Positive kernels for the spin-1 chain with XX couplings (3/4)^(r − 1)

Each site n ∈ ℤ has a spin Sₙ of length 1 (ħ = 1), and

H = Σₙ Σᵣ J(r) (SˣₙSˣₙ₊ᵣ + SʸₙSʸₙ₊ᵣ),

with J(r) = (3/4)^(r − 1) for every r ≥ 1. Bound the ground-state energy per site, e, with no cut-off on the range.

Bounds are rounded outwards (lower ones down, upper ones up), and each term of a lower bound is rounded down. Gaps and percentages come from the printed numbers.

For a block of ℓ adjacent spins with total spin T, let Q(ℓ) = (Tˣ)² + (Tʸ)² ≥ 0. Summed over positions, it holds each pair at distance r < ℓ with weight 2(ℓ − r), and each [(Sˣₙ)² + (Sʸₙ)²] with weight ℓ. Since J = 1, 3/4, 9/16, 27/64, 81/256, 243/1024, … is convex, the numbers a(ℓ) = [J(ℓ − 1) − 2J(ℓ) + J(ℓ + 1)]/2 are positive: a(4) = 9/512, a(5) = 27/2048, a(6) = 81/8192, a(7) ≈ 0.00742, …. Per site, the sum of a(ℓ)Q(ℓ) over ℓ ≥ 4 is ½G(0) [(Sˣₙ)² + (Sʸₙ)²] + Σᵣ G(r) [SˣₙSˣₙ₊ᵣ + SʸₙSʸₙ₊ᵣ], where G equals J for r ≥ 3 and continues inwards along a straight line, G(2) = 45/64, G(1) = 27/32 and G(0) = 63/64. G is called a positive kernel because this operator is nonnegative.

Taking that operator out of H leaves J − G = 5/32 at r = 1 and 3/64 at r = 2, and the self-energy −(63/128) [(Sˣₙ)² + (Sʸₙ)²]. This is the sum of the translates of

K = (5/64) (Sˣ₁Sˣ₂ + Sʸ₁Sʸ₂ + Sˣ₂Sˣ₃ + Sʸ₂Sʸ₃) + (3/64) (Sˣ₁Sˣ₃ + Sʸ₁Sʸ₃) − (21/128) [(Sˣ₁)² + (Sʸ₁)² + (Sˣ₂)² + (Sʸ₂)² + (Sˣ₃)² + (Sʸ₃)²],

and so at least K's lowest level per site. The sectors of K begin at −1.0427 for total Sᶻ = 0 (7 states), −0.922 for ±1 (6), −0.746 for ±2 (3) and −63/128 ≈ −0.492 for ±3 (1). So e ≥ −1.0427.

A matrix-product state of bond dimension 24, with blocks of over 49 spins bounded piecewise by Cauchy–Schwarz, gives e ≤ −0.748. It has ⟨Q(4)⟩ = 1.25, ⟨Q(5)⟩ = 1.69, ⟨Q(6)⟩ = 1.52, ⟨Q(7)⟩ = 1.85 and ⟨Q(12)⟩ = 2.22. Its Σ a(ℓ)⟨Q(ℓ)⟩ over 4 ≤ ℓ ≤ 49 is 0.12, which is 41% of the gap from −0.748 down to −1.0427.

Using only blocks with ℓ ≥ 6 gives G(0), …, G(4) ≈ 0.7119, 0.6328, 0.5537, 0.4746, 0.3955, so J − G ≈ 0.3672, 0.1963, 0.0879, 0.0264. Sharing each remaining term unevenly among its copies on five spins gives

K = 0.06 (Sˣ₁Sˣ₂ + Sʸ₁Sʸ₂) + 0.12 (Sˣ₂Sˣ₃ + Sʸ₂Sʸ₃) + 0.1272 (Sˣ₃Sˣ₄ + Sʸ₃Sʸ₄) + 0.06 (Sˣ₄Sˣ₅ + Sʸ₄Sʸ₅) + 0.06 (Sˣ₁Sˣ₃ + Sʸ₁Sʸ₃) + 0.0763 (Sˣ₂Sˣ₄ + Sʸ₂Sʸ₄) + 0.06 (Sˣ₃Sˣ₅ + Sʸ₃Sʸ₅) + 0.04395 (Sˣ₁Sˣ₄ + Sʸ₁Sʸ₄) + 0.04395 (Sˣ₂Sˣ₅ + Sʸ₂Sʸ₅) + 0.0264 (Sˣ₁Sˣ₅ + Sʸ₁Sʸ₅) + 0.01 [(Sˣ₁)² + (Sʸ₁)²] − 0.11 [(Sˣ₂)² + (Sʸ₂)²] − 0.156 [(Sˣ₃)² + (Sʸ₃)²] − 0.11 [(Sˣ₄)² + (Sʸ₄)²] + 0.01 [(Sˣ₅)² + (Sʸ₅)²].

The lowest sectors of K begin at −0.8988 for total Sᶻ = 0, −0.897 for ±1, −0.890 for ±2 and −0.788 for ±3. So e ≥ −0.8988 − 0.0003 (rounding of the couplings) = −0.8991.

Below, couplings that fit in a cluster are bounded by minimizing over density matrices with equal left and right marginals. The longer ones are each set to their least value, about −1.414 J(r), or absorbed in a kernel that equals J at those distances. It is the straight line, or an optimized one that may hold any squares of weighted sums of 25 adjacent spins. A gap is the distance to −0.748 as a fraction of |e| ≈ 0.748.

spins | ΣJ beyond the cluster | bond by bond | gap | straight line | gap | optimized | gap | its time
3 | 2.3 | −4.349 | 481% | −1.038 | 39% | −0.934 | 25% | 0.1 s
4 | 1.7 | −3.521 | 371% | −0.960 | 28% | −0.882 | 18% | 0.2 s
5 | 1.3 | −2.788 | 273% | −0.898 | 20% | −0.834 | 11% | 0.6 s

Altogether −0.834 ≤ e ≤ −0.748. The lower bound comes from the table's optimized entry for five spins, by a separate certificate that is not printed. On five spins the optimized kernel leaves a gap of 0.086, 24 times smaller than the 2.040 from bounding far bonds one by one. The kernels there, and the uncertified means of SˣₙSˣₙ₊ᵣ + SʸₙSʸₙ₊ᵣ, are:

r | J | straight-line G | optimized G | mean with the optimized G | in the trial state
0 | – | 0.71 | 0.59 | – | –
1 | 1.0 | 0.63 | 0.56 | −0.693 | −1.047
2 | 0.75 | 0.55 | 0.50 | 0.069 | 0.633
3 | 0.56 | 0.47 | 0.45 | 0.069 | −0.491
4 | 0.42 | 0.40 | 0.39 | −0.693 | 0.380